Four particles on a line with contact forces, of masses 1, 1, 5 and 1

In the 1D continuum (ħ = 1), four particles with masses 1, 1, 5 and 1 have
H = p₁²/2 + p₂²/2 + p₃²/10 + p₄²/2 + δ(x₁₂) − 6δ(x₁₃) − 4δ(x₁₄) − 6δ(x₂₃) − 4δ(x₂₄) − 3δ(x₃₄).
E is the bottom of the spectrum at zero total momentum, with no exchange symmetry imposed. Here xᵢⱼ = xᵢ − xⱼ.

Final and intermediate bounds are rounded outwards (lower ones down, upper ones up). Percentage gaps come from the printed bounds.

1. Pairs. If the momentum k is conjugate to a separation x, the lowest level of ak² − gδ(x) is −g²/(4a). A sum of such terms is at least the sum of their minima, and repulsions can be dropped. If each particle splits its kinetic energy equally among its attractive pairs, they get a = 17/60, 5/12, 17/60, 5/12, 0.2, and E ≥ −(2·36/(17/60) + 2·16/(5/12) + 9/0.2)/4 = −31953/340 ≥ −93.98.

2. Local energy. The kinks of ψ = exp(−(1/2)(−|x₁₂| + 10|x₁₃| + 4|x₁₄| + 10|x₂₃| + 4|x₂₄| + 5|x₃₄|)) cancel every δ. With the particles in a given order, ψ decays along each gap at a rate that sums the coefficients across it. Let Q = Σ (change of rate at a particle)²/(its mass). With rates in units of 1/2, Hψ/ψ = −(1/8)Q. Up to symmetry the orders are
1234: rates 13, 28, 13; Q = 13² + 15² + 15²/5 + 13² = 608
1243: rates 13, 28, 25; Q = 13² + 15² + 3² + 25²/5 = 528
1324: rates 13, 18, 13; Q = 13² + 5²/5 + 5² + 13² = 368
1342: rates 13, 18, 13; Q = 13² + 5²/5 + 5² + 13² = 368
1423: rates 13, 18, 25; Q = 13² + 5² + 7² + 25²/5 = 368
3124: rates 25, 18, 13; Q = 25²/5 + 7² + 5² + 13² = 368
By Barta's inequality the worst order, 1234, gives E ≥ −(1/8)·608 = −76.

3. The same ψ as a trial state. An order's weight is its relative multiplicity (1 unless marked) over the product of its rates:
Σ weights = 1/4732 + 1/9100 + 1/3042 + 1/3042 + 1/5850 + 1/5850 ≤ 0.0013206,
Σ weights·Q = 608/4732 + 528/9100 + 368/3042 + 368/3042 + 368/5850 + 368/5850 ≥ 0.55426,
so E ≤ −(1/8)·0.55426/0.0013206 ≤ −52.46.

Result: −76 ≤ E ≤ −52.46. Relative to the trial state's total binding, 52.46, the gaps are 79.1% (equal shares) and 44.9% (local energy). Orders equivalent to 1234 hold 16.0% of ψ², and those equivalent to 1324, with the joint largest weight, hold 24.9%.

The same argument bounds each pair of fragments. Their largest Q (0 for one without attraction) add up to one of these values, each shown for one split:
234 and 1: 14² + 5²/5 + 9² = 282
124 and 3: 3² + 5² + 8² = 98
34 and 12: 5²/5 + 5² = 30
24 and 13: 4² + 4² + 10² + 10²/5 = 152
So the break-up threshold is at least −(1/8)·282 = −35.25, and the cluster is bound by at least 17.21.

Second case. Four particles with masses 1, 1, 5 and 1 have
H = p₁²/2 + p₂²/2 + p₃²/10 + p₄²/2 − 4δ(x₁₂) − δ(x₁₃) − δ(x₁₄) − δ(x₂₃) − δ(x₂₄) − 3δ(x₃₄).

1. Pairs. If each particle splits its kinetic energy equally among its pairs, they get a = 1/3, 0.2, 1/3, 0.2, 1/3, 0.2, and E ≥ −(16/(1/3) + 2/0.2 + 2/(1/3) + 9/0.2)/4 = −27.25.

2. Local energy. The kinks of ψ = exp(−(1/6)(12|x₁₂| + 5|x₁₃| + 3|x₁₄| + 5|x₂₃| + 3|x₂₄| + 15|x₃₄|)) cancel every δ. With rates in units of 1/6, Hψ/ψ = −(1/72)Q. Up to symmetry the orders are
1234: rates 20, 16, 21; Q = 20² + 4² + 5²/5 + 21² = 862
1243: rates 20, 16, 25; Q = 20² + 4² + 9² + 25²/5 = 622
1324: rates 20, 35, 21; Q = 20² + 15²/5 + 14² + 21² = 1082
1342: rates 20, 35, 20; Q = 20² + 15²/5 + 15² + 20² = 1070
1423: rates 20, 35, 25; Q = 20² + 15² + 10² + 25²/5 = 850
3124: rates 25, 35, 21; Q = 25²/5 + 10² + 14² + 21² = 862
By Barta's inequality the worst order, 1324, gives E ≥ −(1/72)·1082 = −541/36 ≥ −15.03.

3. The same ψ as a trial state.
Σ weights = 1/6720 + 1/8000 + 1/14700 + 1/14000 + 1/17500 + 1/18375 ≤ 0.00052483,
Σ weights·Q = 862/6720 + 622/8000 + 1082/14700 + 1070/14000 + 850/17500 + 862/18375 ≥ 0.45154,
so E ≤ −(1/72)·0.45154/0.00052483 ≤ −11.94.

Result: −15.03 ≤ E ≤ −11.94. Relative to the trial state's total binding, 11.94, the gaps are 128% (equal shares) and 25.9% (local energy). Orders equivalent to 1324 hold 13.0% of ψ², and those equivalent to 1234, with the largest weight, hold 28.4%.

The same argument bounds each pair of fragments. Their largest Q add up to one of these values, each shown for one split:
234 and 1: 8² + 10²/5 + 18² = 408
124 and 3: 15² + 15² = 450
123 and 4: 17² + 17² = 578
34 and 12: 15²/5 + 15² + 12² + 12² = 558
24 and 13: 3² + 3² + 5² + 5²/5 = 48
So the break-up threshold is at least −(1/72)·578 ≥ −8.03, and the cluster is bound by at least 3.91.